Two coupled potential curves

(a) A particle on the line with two internal states has H = −d²/dx² + [[V₁, C], [C, V₂]] (ħ²/2m = 1), with V₁ = x², V₂ = 4x² − 2x and C = x. Enclose its lowest energy E₀.
(b) As in (a), with V₂ = 4x² − 6x.

Bounds are rounded outwards (lower ones down, upper ones up). Gaps and percentages come from the rounded numbers as printed.

(a) Each channel obeys −d²/dx² ≥ W′ − W² with a W of its own. So with Uᵢ = Vᵢ + Wᵢ′ − Wᵢ², H ≥ E if U₁ > E and (U₁ − E)(U₂ − E) ≥ C² everywhere.

Take W₁ = W₂ = x, and E = 1/4. Then
  U₁ − E = 3/4
  U₂ − E = 3x² − 2x + 3/4
  (U₁ − E)(U₂ − E) − C² = 5x²/4 − 3x/2 + 9/16 = (x − 3/4)² + x²/4
so E₀ ≥ 1/4 = 0.25.

Take W₁ = x and W₂ = 4x/3 − 2/3, and E = 1/2. Then
  U₁ − E = 1/2
  U₂ − E = 20x²/9 − 2x/9 + 7/18
  (U₁ − E)(U₂ − E) − C² = x²/9 − x/9 + 7/36 = (1/9)(x − 1/2)² + 1/6
so E₀ ≥ 1/2 = 0.5.

Upper bound. Put exp(−a(x − bᵢ)²/2) in channel i, with overlap exp(−a(b₁ − b₂)²/4). For a = 1, b₁ = 0 and b₂ = 1, the channels' energies are 1/2 + 1/2 = 1 and 1/2 + 2 + 2 = 9/2, and their coupling is e^(−1/4)/2. So E₀ ≤ 11/4 − √((7/4)² + e^(−1/2)/4) < 0.96.

So 0.50 ≤ E₀ ≤ 0.96, a gap of 35% of the height above the lower adiabatic curve's minimum (1.31). Numerically (uncertified) E₀ ≈ 0.878. On the same scale the lower bounds 0.25 and 0.50 miss it by 48% and 29%, and the upper by 6.3%.

(b) Take W₁ = W₂ = x/2 − 1/2, and E = −7/3. Then
  U₁ − E = 3x²/4 + x/2 + 31/12 = (3/4)(x + 1/3)² + 5/2
  U₂ − E = 15x²/4 − 11x/2 + 31/12
  (U₁ − E)(U₂ − E) − C² = 45x⁴/16 − 9x³/4 + 63x²/8 − 155x/12 + 961/144 = (45/16)x²(x − 2/5)² + (25/4)(x − 31/30)² + 47x²/40
so E₀ ≥ −7/3 > −2.334.

Take W₁ = 2x/3 − 1/2 and W₂ = 11x/6 − 3/2, and E = −3/4. Then
  U₁ − E = 5x²/9 + 2x/3 + 7/6 = (5/9)(x + 3/5)² + 29/30
  U₂ − E = 23x²/36 − x/2 + 1/3
  (U₁ − E)(U₂ − E) − C² = 115x⁴/324 + 4x³/27 − 29x²/72 − 13x/36 + 7/18 = (115/324)(x² + 24x/115 − 4/5)² + (131/1440)(x − 4/3)² + 3499x²/59616
so E₀ ≥ −3/4 = −0.75.

For a = 2, b₁ = 1 and b₂ = 4/5, the channels' energies are 1 + 1/4 + 1 = 9/4 and 1 + 1 − 56/25 = −6/25, and their coupling is 9e^(−1/50)/10. So E₀ ≤ 201/200 − √((249/200)² + 81e^(−1/25)/100) < −0.520.

So −0.750 ≤ E₀ ≤ −0.520, a gap of 12% of the height above the lower adiabatic curve's minimum (1.92). Numerically (uncertified) E₀ ≈ −0.5303. On the same scale the lower bounds −2.334 and −0.750 miss it by 94% and 11%, and the upper by 0.54%.